He⁺ at the tip of a cone, m = 2: a lower bound from the local energy, built term by term

An electron moves at distance r from a nucleus of charge 2 fixed at the origin. A hard wall confines it to z ≥ −0.5r. E is the lowest level with angular momentum 2 about the z axis. In atomic units
  H = −∇²/2 + V, with V = −2/r.
A large variational calculation gives E ≈ −0.181920 (computed), and the continuum for this symmetry starts at 0. The task is to prove a lower bound without a basis set.

The configurations are |z| ≤ r with z ≥ −0.5r. The lowest state is unique and has no nodes beyond those that its symmetry forces, so it is χ times a function of r and z, where χ = (x + iy)². As ∇²χ = 0, ∇²(χf) = χΔf, where Δf = ∇²f + 2∇χ·∇f/χ. Then
  |∇r|² = 1, |∇z|² = 1, ∇r·∇z = z/r, Δr = 6/r, Δz = 0.

The local energy of φ = χ exp(−S) is
  W = Hφ/φ = V + ΔS/2 − |∇S|²/2.
For any state ψ of this form, integration by parts gives ⟨ψ|H − W|ψ⟩ = ∫|∇ψ − ψ∇φ/φ|²/2 ≥ 0, so E ≥ inf W (Barta's inequality). Here S must be finite inside the region. It may have cusps, but no kink across a surface, which would add a delta function to W. W is concave in the coefficients of S, so optimizing them is a convex problem with one constraint for each configuration, and only a few constraints are active. Adding a multiple of f to S changes W at the rate Δf/2 − ∇S·∇f. It can raise the best bound by at most its coefficient times the sum of these rates, weighted by the active constraints' Lagrange multipliers. Limits are for ε → 0⁺. Where W diverges, the constraint is that its leading coefficient is not negative, and the rates are those of that coefficient. The rates use the printed coefficients. Multipliers and optimized values are only computed. The multipliers add up to 1, apart from those where W diverges, and negligible ones are left out. “Proved” means that W ≥ the bound, with its denominators cleared, was verified rigorously for all configurations by Bernstein subdivision. Proved bounds are rounded down, and the gaps and their percentages come from the bounds and E as printed.

Start with S = αr + β ln(r) + γ ln(0.5r + z), for which
  W = 5β/(2r²) + (3α − 2)/r + 3γ/(2r(0.5r + z)) − (4γ² + 5γ)/(8(0.5r + z)²) − γz/(2r(0.5r + z)²) − (β/r + α + 0.5γ/(0.5r + z))²/2 − γz(β/r + α + 0.5γ/(0.5r + z))/(r(0.5r + z)).
With γ = −0.4, β = 0.23 and α = 0.631, E ≥ −0.1991 is proved, which leaves a gap of 0.017 to the computed E.
At the optimum, the active constraints are:
  (1) r = 4.6, z = −0.5 (at 96° to +z): multiplier 0.91
  (2) r = 1/ε, z = 1/ε (far away, along +z): W → −α²/2, multiplier 0.09
  (3) r = ε, z = −0.1ε (at the origin, at 96° to +z): ε²W → −β²/2 − βγ − 115γ²/32 + 5β/2 + 5γ/32, multiplier 0.0033

Each new term comes from a scan of simple ones, with constants sized from the variational wave function. Every candidate in turn is added, with all the coefficients roughly optimized, and one is picked by how much of the gap it closes, with a penalty for a long Δf. The other candidates shown are sampled afterwards, favouring those that gain, but leaving out any that beat it or nearly tie. Pairs of the candidates shown are tried too, though some may be skipped. A pair is kept only if it looks clearly better than those tried that include the term picked and have no tiny coefficient. The search also tries dropping a term that it added earlier, or changing any constant in it. These tries are reported only when they are adopted.

Round 1. About 40 candidates are tried for a term δf, including these:
  f = r²/(20 + r), Δf = 14/(20 + r) − 10r/(20 + r)² + 2r²/(20 + r)³.
  f = ln(3 + r + z), Δf = 6/(r(3 + r + z)) − 2/(3 + r + z)² − 2z/(r(3 + r + z)²).
  f = r² − z², Δf = 12. It makes εW → −40δ² at r = 1/ε, z = 1/ε − 10, so δ = 0.
  f = ln(r + z), Δf = 4/(r(r + z)).
  f = z/(20 + r²), Δf = 8r²z/(20 + r²)³ − 18z/(20 + r²)².
With all the coefficients optimized again:
  f | rates at (1), (2), (3) | weighted sum | best δ | bound
  r²/(20 + r) | 0.047, −0.63, 0 | −0.014 | no gain (meaning under about 1% of what is left to gain)
  ln(3 + r + z) | 0.031, 0, 0 | 0.028 | 0.31 | −0.1954
  ln(r + z) | 0.030, 0, 3.5 | 0.039 | 0.62 | −0.1842
  z/(20 + r²) | 0.0073, 0, 0 | 0.0066 | 0.96 | −0.1944
Keep ln(r + z), so that S = αr + β ln(r) + γ ln(0.5r + z) + δ ln(r + z).
With δ = 0.62, γ = −0.8556, β = −0.059 and α = 0.607, E ≥ −0.1843 is proved, which leaves a gap of 0.0024.
At the optimum, the active constraints are:
  (1) r = 5.9, z = 5.9 (along +z): multiplier 0.63
  (2) r = 10, z = −2 (at 102° to +z): multiplier 0.2
  (3) r = 3.6, z = 3.6 (along +z): multiplier 0.09
  (4) r = 2.5, z = −0.5 (at 102° to +z): multiplier 0.08
Constraint (1) lies on z = r, where
  W = (5β + γ + 2δ)/(2r²) + (3α − 2)/r − (β/r + γ/r + δ/r + α)²/2.

Round 2. About 40 candidates are tried for a term ηf, including these:
  f = r/(r + z), Δf = 2(r + 2z)/(r(r + z)²).
  f = z⁴/r⁴, Δf = 12z²/r⁴ − 36z⁴/r⁶.
  f = z², Δf = 2. It makes ε²W → −2η² at r = 1/ε, z = 1/ε, so η = 0.
  f = z/r, Δf = −6z/r³.
With all the coefficients optimized again:
  f | rates at (1), (2), (3), (4) | weighted sum | best η | bound
  r/(r + z) | 0.022, −0.022, 0.058, −0.35 | −0.013 | −0.17 | −0.18204
  z⁴/r⁴ | −0.34, 0.0015, −0.93, 0.024 | −0.30 | −0.011 | −0.18349
  z/r | −0.086, 0.026, −0.23, 0.42 | −0.036 | −0.091 | −0.18243
Keep r/(r + z), so that S = αr + β ln(r) + γ ln(0.5r + z) + δ ln(r + z) + ηr/(r + z).
With η = −0.167, δ = 0.6924, γ = −1, β = −0.007 and α = 0.60339, E ≥ −0.182041 is proved, which leaves a gap of 0.00012.
At the optimum, the active constraints are:
  (1) r = 5.1, z = −0.3 (at 93° to +z): multiplier 0.6
  (2) r = 3.6, z = 3.6 (along +z): multiplier 0.17
  (3) r = 1/ε, z = 1/ε (far away, along +z): W → −α²/2, multiplier 0.13
  (4) r = 6, z = 6 (along +z): multiplier 0.1
  (5) r = 10, z = ε − 5 (at the wall, at 120° to +z): ε²W → −3γ²/8 − 3γ/8, multiplier 0.032

Round 3. About 40 candidates are tried for a term ζf, including these:
  f = ln(2r − z), Δf = 12/(r(2r − z)) − 5/(2r − z)² + 4z/(r(2r − z)²).
  f = z⁴/r⁴.
  f = z²/(2 + r)², Δf = 2/(2 + r)² − 20z²/(r(2 + r)³) + 6z²/(2 + r)⁴.
  f = z/r.
With all the coefficients optimized again:
  f | rates at (1), (2), (3), (4), (5) | weighted sum | best ζ | bound
  ln(2r − z) | −0.043, 0.28, 0, 0.061, 0 | 0.028 | 0.0075 | −0.181964
  z⁴/r⁴ | 0.00075, −0.93, 0, −0.33, 0 | −0.19 | −0.00074 | −0.181997
  z²/(2 + r)² | 0.016, −0.18, 0, −0.10, 0 | −0.031 | −0.0030 | −0.182014
  z/r | 0.058, −0.23, 0, −0.083, 0 | −0.013 | −0.012 | −0.181949
Keep z/r, so that S = αr + β ln(r) + γ ln(0.5r + z) + δ ln(r + z) + ηr/(r + z) + ζz/r.
With ζ = −0.012, η = −0.147, δ = 0.7224, γ = −1, β = −0.0378 and α = 0.60324, E ≥ −0.181951 is proved, which leaves a gap of 0.000031.

In all, S = 0.60324r − 0.0378 ln(r) − ln(0.5r + z) + 0.7224 ln(r + z) − 0.147r/(r + z) − 0.012z/r
gives E ≥ −0.181951. The gap is 0.18% of the first one, and 0.017% of the binding energy. Optimized, all the terms give −0.181949, and leaving out one that was added earlier would give:
  without ln(r + z): −0.1856
  without r/(r + z): −0.18243